The C3–C4 spin correlation in OHCHCHCHO from energy bounds alone

C₃H₄O₂ is the planar all-trans zigzag OH–CH–CH–CH–O, numbered 1 to 5 in that order. Its chain bonds lie in the yz plane at ±30° to +y, with the even atoms towards +z, and all its angles are 120°, with the zigzag continued by the H on O1. It has O1–C2 = 1.34, C2–C3 = 1.35, C3–C4 = 1.46, C4–O5 = 1.22, O–H = 0.97 and C–H = 1.09 Å. Ĥ is the Coulomb Hamiltonian of 6 π electrons (32 more are frozen) in 5 orbitals: π₁² π₂² π₃² of Hartree–Fock (RHF) in cc-pVDZ, and the 2 virtual π combinations closest to the STO-3G space. Its rounded integrals define a finite-basis problem, not the continuum one. Energies are in mEh, with totals counted from E(RHF) = −265.640 Eh. The Fock levels are π₁ −605 (73% on O1), π₂ −520 (51% on O5), π₃ −355 (45% on C3), π₄ 186 (36% on C2) and π₅ 363. Percentages are uncertified weights of orbitals on atoms and, below, of vectors in excitations i → a of the RHF determinant (only the largest are listed).

ψ is the lowest of 50 ¹A′ states (in Cs), and A is the C3–C4 spin correlation, the scalar product of the π spins on the two atoms. Operators are projected on these states. Atomic orbitals are the valence STO-3G functions, projected on the active orbitals and Löwdin-orthogonalized. Enclose ⟨A⟩ in ψ from the concavity of the lowest energy of Ĥ + λA, using a sharp floor under the second level and these trial states, found anew at each λ in fixed orbitals: Ritz vectors in the Hartree–Fock determinant's Krylov spaces. Bounds are rounded outwards. Widths are taken from the printed bounds; other table entries, intermediate steps and diagnostics use unrounded values.

As exceptions, the worked example's bounds on ⟨A⟩, its δ, each λ* and ratios quoted in the text come from the printed numbers. The Ritz bound U is rounded up, and Temple's L down.

The RHF value is −0.0449. A's spectrum lies between A₋ = −0.75 and A₊ = 0.25. With ψ as a trial state, the lowest ¹A′ level of Ĥ + λ(A + 0.04) obeys E₀(λ) ≤ E₀(0) + λ(⟨A⟩ + 0.04). So ⟨A⟩ is enclosed by a Ritz bound U ≥ E₀(0) and Temple's L = E − σ²/(β − E) ≤ E₀(±λ), where E and σ are a trial state's mean energy and spread. β is the second level (at λ = 0, 79% π₃ → π₄) rounded down, and is proved by an untimed Cholesky factorization after lifting the lowest state. λ is in mEh.

Krylov 4 (4 functions) has U = −50.36. At λ = 100, L = −54.054 − 31.495²/(283 + 54.054) ≈ −57.00, so ⟨A⟩ ≥ −0.04 + (−57.00 + 50.36)/100 ≈ −0.107. At λ = −100, L = −50.651 − 23.395²/(311 + 50.651) ≈ −52.17, so ⟨A⟩ ≤ −0.04 + (−50.36 + 52.17)/100 ≈ −0.021.
λ | E | σ | β | L | ⟨A⟩
−500 | −79.03 | 37.1 | 319 | −82.49 | ≤ 0.025
−200 | −54.18 | 27.3 | 316 | −56.20 | ≤ −0.010
−100 | −50.65 | 23.4 | 311 | −52.17 | ≤ −0.021
−50 | −50.06 | 22.7 | 307 | −51.51 | ≤ −0.017
−20 | −50.13 | 23.0 | 305 | −51.63 | ≤ 0.024
0 | −50.36 | 23.6 | 303 | −51.94 | –
20 | −50.75 | 24.5 | 300 | −52.47 | ≥ −0.146
50 | −51.65 | 26.6 | 296 | −53.69 | ≥ −0.107
100 | −54.05 | 31.5 | 283 | −57.00 | ≥ −0.107
200 | −62.91 | 44.7 | 244 | −69.43 | ≥ −0.136
500 | −131.88 | 73.8 | 109 | −154.50 | ≥ −0.249

Summed over excited states, the uncertified curvature −E₀″(0) is χ = 2×0.135²/354 (79% π₃ → π₄) + 2×0.211²/374 (22% π₂ → π₄) + 2×0.0758²/584 (43% π₂ → π₅) + 2×0.0918²/819 (34% π₃² → π₄ π₅) + … ≈ 0.000436. If the uncertainty δ = U − L(0) = 1.58 and χ stayed constant, ±λ would give a width of 2δ/λ + χλ, which is least, 0.074, at λ* = √(3.16/0.000436) ≈ 85. Of the actual 0.086, rounding aside, about 52% comes from curvature, 34% from the errors of L and the rest from the error of U. Upper bounds E cannot replace L: doing so at λ = ±5 would claim [−0.05645, −0.05448], and miss the true −0.05742.

For each trial space, trying round λ in a range set by λ*, the excitation gap and A's spread, and with the width in units of 0.0125, the distance from RHF's −0.0449 to the uncertified true −0.0574:
trial | dimension | ms each | δ | λ* | best λ tried | lower | upper | width
RHF | 1 | <0.1 | 140 | 800 | 200, −1000 | A₋ | A₊ | 80
Krylov 2 | 2 | <0.1 | 15 | 260 | ±200 | −0.21 | 0.06 | 22
Krylov 4 | 4 | 0.1 | 1.6 | 85 | ±100 | −0.107 | −0.021 | 6.9
Krylov 6 | 6 | 0.2 | 0.077 | 19 | ±20 | −0.066 | −0.049 | 1.4
Krylov 8 | 8 | 0.2 | 0.0049 | 4.7 | ±5 | −0.0596 | −0.0553 | 0.34

From Krylov 4 to Krylov 8, δ shrinks 330-fold and the width 20-fold. The RHF value, −0.04494, is first excluded by Krylov 6, and Krylov 8 proves that correlation in this space lowers ⟨A⟩ by 0.0103 to 0.0147. ⟨A⟩ is negative, as Krylov 4 is the first to prove.

Varying C3–C4, with new orbitals, Krylov 8 gives:
C3–C4 | RHF value | β − U | δ | λ | lower | upper
1.30 Å | −0.072 | 337 | 0.0083 | ±5 | −0.0970 | −0.0913
1.46 Å | −0.045 | 354 | 0.0049 | ±5 | −0.0596 | −0.0553
1.60 Å | −0.029 | 366 | 0.0035 | ±5 | −0.0380 | −0.0345
1.80 Å | −0.015 | 384 | 0.0022 | ±5 | −0.0198 | −0.0169

So ⟨A⟩ rises at each step from 1.30 Å to 1.80 Å.